23 particles with the Coulomb repulsion 1/r in a periodic 2D cell

23 identical classical particles lie in a periodic cell of area 23, which is a 60° rhombus. They and their images interact by v(r) = 1/r, in a uniform neutralizing background. Enclose e₀, the least value of the energy per particle e.

Bounds, including those on the frustration, are rounded outwards (lower ones down, upper ones up) after allowing for numerical error, which can move even a round value. Gaps come from the printed bounds.

The edges are 5.153, 5.153, and the wave exp(2πik·x) with indices (n₁ n₂) has k² = q/19.919, where q = n₁² + n₂² − n₁n₂. Take Ewald's split v = s + w with s = erfc(√π r)/r, and let a hat denote the Fourier transform. Then e = b + ½ Σ s(r) + ½ Σ m ŵ(k). The first sum is over a particle's partners and images, averaged over particles, and the second over k ≠ 0, with m = |Σ exp(2πik·x)|²/529. The constant is b = [−ŝ(0) − w(0)]/2 = −2. Both sums are nonnegative, so e₀ ≥ −2.0001.

A Bravais lattice fits if its reciprocal basis has integer indices with determinant ±23. The best found are:
basis | q | first three r (partners) | ½ Σ s | ½ Σ m ŵ | e, at most
(5 2) (1 5) | 19, 21 | 0.977 (2), 1.027 (2), 1.363 (2) | 0.02512 | 0.02512 | −1.9497
(1 4) (6 1) | 13, 31 | 0.808 (2), 1.248 (2), 1.399 (2) | 0.0549 | 0.0549 | −1.8902
(1 3) (8 1) | 7, 57 | 0.593 (2), 1.186 (2), 1.692 (2) | 0.2341 | 0.2341 | −1.531
(1 2) (12 1) | 3, 133 | 0.388 (2), 0.776 (2), 1.164 (2) | 0.922 | 0.922 | −0.15
The best of 304 numerical descents is lower by 0.0037. A particle's nearest partners average 0.26 at 0.96, 1.04 at 0.98, 0.26 at 1.00, 1.04 at 1.03–1.04, 0.78 at 1.05–1.06 and 0.26 at 1.10, and its verified energy gives e₀ ≤ −1.9534.

Following Delsarte and Yudin, move a function g(x) = Σ g_k cos(2πk·x)/23 from the first sum to the second. Both stay nonnegative if g lies below s summed over images and g_k ≥ −ŵ(k), and the bound rises by [g₀ − g(0)]/2. Linear programs find g, and Taylor bounds on boxes prove the inequality. Gaps are relative to the 0.0466 between b and the upper bound. Unused waves have g_k = 0, so their ½ Σ m ŵ is dropped, which is listed for the best trial on the same scale. The relaxed (dual) optimum can give an unused wave an impossible m ≤ −0.002, and the first with k² < 5.5 is named.
q up to | waves | lower bound | gap | dropped | violated | seconds
4 | 18 | −1.9969 | 93% | 50% | m(3 2) = −0.29 | 0.07
13 | 54 | −1.9823 | 62% | 47% | m(4 4) = −0.36 | 0.1
21 | 84 | −1.9721 | 40% | 7.0% | m(6 5) = −0.10 | 0.2
43 | 162 | −1.9598 | 14% | under 0.1% | m(7 7) = −0.15 | 0.1
64 | 240 | −1.9593 | 13% | under 0.1% | m(9 7) = −0.0039 | 0.3
100 | 366 | −1.9593 | 13% | under 0.1% | m(11 9) = −0.058 | 0.3
So −1.9593 ≤ e₀ ≤ −1.9534.

Some waves of the best certificate, with m averaged over those related by symmetry (uncertified; 0 means zero within the solvers' tolerance):
indices | number | q | k | ŵ | ŵ + g_k | m, relaxed | m, trial
(1 1) | 6 | 1 | 0.224 | 2.56 | 2.59 | 0 | 9×10⁻⁶
(2 1) | 6 | 3 | 0.388 | 0.852 | 0.854 | 0 | 0.0001
(2 2) | 6 | 4 | 0.448 | 0.583 | 0.579 | 0 | 3×10⁻⁶
(3 2) | 12 | 7 | 0.593 | 0.232 | 0.212 | 0 | 6×10⁻⁵
(3 3) | 6 | 9 | 0.672 | 0.137 | 0.114 | 0 | 0.0013
(4 2) | 6 | 12 | 0.776 | 0.0666 | 0.0437 | 0 | 7×10⁻⁵
(4 3) | 12 | 13 | 0.808 | 0.0531 | 0.0309 | 0 | 0.0029
(4 4) | 6 | 16 | 0.896 | 0.0275 | 0.00713 | 0 | 0.0040
(5 3) | 12 | 19 | 0.977 | 0.0147 | 0 | 0.0027 | 0.032
(5 4) | 12 | 21 | 1.027 | 0.00980 | 0 | 0.22 | 0.26
(5 5) | 6 | 25 | 1.120 | 0.00445 | 0 | 0.50 | 0.14
(6 3) | 6 | 27 | 1.164 | 0.00302 | 0 | 0.057 | 0.021
(6 4) | 12 | 28 | 1.186 | 0.00250 | 0 | 0.0059 | 0.045
(6 5) | 12 | 31 | 1.248 | 0.00142 | 0.00026 | 0 | 0.048
Over all waves, and from unrounded values, the trial's ½ Σ (ŵ + g_k) m is 43% of the gap, with 9% from (4 3), and its pairs' s − g is the rest.

The infinite triangular crystal has e = −1.96052. This cell provably frustrates it, by between 0.0012 and 0.0072 per particle.